Exactly solvable pieces for the spin-2 Heisenberg model on a six-coordinated tetragonal net, J = (1, 2/3, −2/3)

Spins 2 sit on an infinite six-coordinated tetragonal net. Its 3D cell has eight sites (A1 to A8), and A2(0,−1,0) is A2 shifted by (0,−1,0) cells. Each cell's 24 bonds form three symmetry classes:
class 1, J₁ = 1: A1–A2, A1–A2(0,−1,0), A3–A8, A3–A8(−1,0,0), A4–A6, A4–A6(1,0,0), A5–A7, A5–A7(0,−1,0) (making chains)
class 2, J₂ = 2/3: A1–A6, A1–A6(0,0,1), A2–A3, A2–A3(0,0,1), A4–A5, A4–A5(0,0,−1), A7–A8, A7–A8(0,0,1) (making chains)
class 3, J₃ = −2/3: A1–A3(0,−1,0), A1–A4, A2–A6(0,0,1), A2–A8(−1,0,1), A3–A7, A4–A7(0,−1,0), A5–A6(1,0,1), A5–A8(0,0,1) (making squares)
H = Σ J Sᵢ·Sⱼ counts each bond once, with ħ = 1. Bound the ground-state energy per site, e.

Decimal bounds are rounded outwards (lower ones down, upper ones up). Gaps and percentages come from the printed numbers.

Let cₖ be the mean of ⟨S·S⟩ over class k. The classes have 1, 1 and 1 bonds per site, so e = c₁ + (2/3)c₂ − (2/3)c₃. An operator inequality on a small piece, averaged over its symmetry copies, constrains c₁, c₂ and c₃ in any state. Minimizing e under such constraints gives a lower bound. A piece's sites are numbered as listed, and a sum of spins shares its letter with its quantum number.

Single bonds allow −6 ≤ c₁, c₂, c₃ ≤ 4, so e ≥ −38/3, with the optimum c = (−6, −6, 4).

Stars.
(a) On the three-arm star {A1, A2, A6, A2(0,−1,0)}, K = S₂+S₃+S₄ and T = S₁+K give S₁·K = (1/2)T(T+1) − (1/2)K(K+1) − 3, with minimum −14 at (K, T) = (6, 4) (next −12 at (5, 3), then −10 at (4, 2)). Its bonds 1–2, 1–4 (class 1) and 1–3 (class 2) give 2c₁ + c₂ ≥ −14, which the last optimum's −18 violates.
(b) On the four-arm star {A1, A2, A6, A2(0,−1,0), A6(0,0,1)}, K = S₂+S₃+S₄+S₅ and T = S₁+K give S₁·K = (1/2)T(T+1) − (1/2)K(K+1) − 3, with minimum −18 at (K, T) = (8, 6) (next −16 at (7, 5), then −14 at (6, 4)). Its bonds 1–2, 1–4 (class 1) and 1–3, 1–5 (class 2) give 2c₁ + 2c₂ ≥ −18, which the last optimum's −24 violates.
By c₃ ≤ 4, (a) and (b), e = (2/3)(−c₃) + (1/3)(2c₁ + c₂) + (1/6)(2c₁ + 2c₂) ≥ −8/3 − 14/3 − 3 = −31/3, now at c = (−5, −4, 4).

Simplices gain nothing, as c = (−5, −4, 4) still satisfies the one inequality kept for these pieces: c₁ + c₂ + c₃ ≥ −9, from equal weights on the triangle {A1, A4, A6}.

Complete multipartite pieces gain nothing, as c = (−5, −4, 4) still satisfies the one inequality kept for these pieces: 4c₃ ≥ −20, from equal weights on the square {A1, A7(0,−1,0), A4, A3(0,−1,0)} (opposite corners first).

Pieces with weighted inner bonds.
(c) On the tailed triangle {A1, A2(0,−1,0), A2, A6(0,0,1)}, K = S₃+S₄, L = S₂+K and T = S₁+L give 2S₁·L + S₃·S₄ = T(T+1) − L(L+1) + (1/2)K(K+1) − 12, with minimum −24 at (K, L, T) = (3, 5, 3) and (4, 6, 4) (next −23 at (2, 4, 2)). Its bonds 1–2, 1–3 (class 1), 1–4 (class 2) and 3–4 (class 3), counted with their weights, give 4c₁ + 2c₂ + c₃ ≥ −24, which the last optimum's −24 just meets.
They gain nothing, as c = (−5, −4, 4) still satisfies all 233 inequalities kept for these pieces. The others aren't listed here.

Trial states give upper bounds.
Put A2, A5, A6 and A8 down and A1, A3, A4 and A7 up in every cell. Then 8 of 8, 8 of 8 and 0 of 8 bonds are antiparallel, so c = (−4, −4, 4) and e ≤ −28/3 < −9.3333.
On each antiparallel bond, with i up and j down, now apply exp(−2iθ SˣᵢSʸⱼ), and write s = sin θ, u = cos θ. These gates commute, and a partner of spin S shortens a site's mean spin by u^(2S). Summing 2S over a site's partners gives m = 16. With g = uᵐ⁻¹, a gated bond's ⟨S·S⟩ is multiplied by gᵢgⱼ + s(gᵢ + gⱼ), and any other's by u^(2S) for each partner that its ends don't share:
  c₁ = −4u³⁰ − 8su¹⁵
  c₂ = −4u³⁰ − 8su¹⁵
  c₃ = 4u²⁴
At s = 0.05, c ≈ (−4.2452, −4.2452, 3.8816) and e ≤ −9.6630.

Each row keeps the pieces above it, except in the last column. Gaps run from the exact fractions above to the −9.6630 of the gated state, relative to its magnitude.
pieces added | inequalities kept for these pieces (the strongest for each left side) | e ≥ | gap | e ≥ from these and single bonds
single bonds | 6 | −12.6667 | 31% | −12.6667
stars | 16 | −10.3334 | 6.9% | −10.3334
simplices | 1 | −10.3334 | 6.9% | −12.6667
complete multipartite pieces | 1 | −10.3334 | 6.9% | −12.6667
pieces with weighted inner bonds | 233 | −10.3334 | 6.9% | −10.3334
The last column also rests on:
  4c₁ + 4c₂ + c₃ ≥ −32, from weights 2 (1–2, 1–3, 1–4, 1–5) and 1 (4–5) on the 5-site piece {A1, A6, A2(0,−1,0), A2, A6(0,0,1)}
  for pieces with weighted inner bonds, e = (11/12)(−c₃) + (1/6)(4c₁ + 2c₂ + c₃) + (1/12)(4c₁ + 4c₂ + c₃) ≥ −11/3 − 4 − 8/3 = −31/3
Of the inequalities kept in all rows together, 245 aren't printed above, as no bound in the table needs them.

So −10.3334 ≤ e ≤ −9.6630. The gated state leaves slack 0.1184 in c₃ ≤ 4, 1.2644 in (a) and 1.0192 in (b). Multiplied by 2/3, 1/3 and 1/6, that is 12%, 63% and 25% of the gap of 0.6704. With e ≤ −9.6630, single bonds and the lettered inequalities force c₁ ≤ −2.996; c₂ ≤ −1.494; c₃ ≥ 3.195.

Varying J₂ alone also uses:
  2c₁ ≥ −10, from equal weights on the two-arm star {A1, A2, A2(0,−1,0)}
  c₁ + 2c₂ ≥ −14, from equal weights on the three-arm star {A1, A2, A6, A6(0,0,1)}
The bound is then a broken line:
J₂ | optimal c | e ≥
0 to 1 | (−5, −4, 4) | −23/3 − 4J₂
1 to 2 | (−4, −5, 4) | −20/3 − 5J₂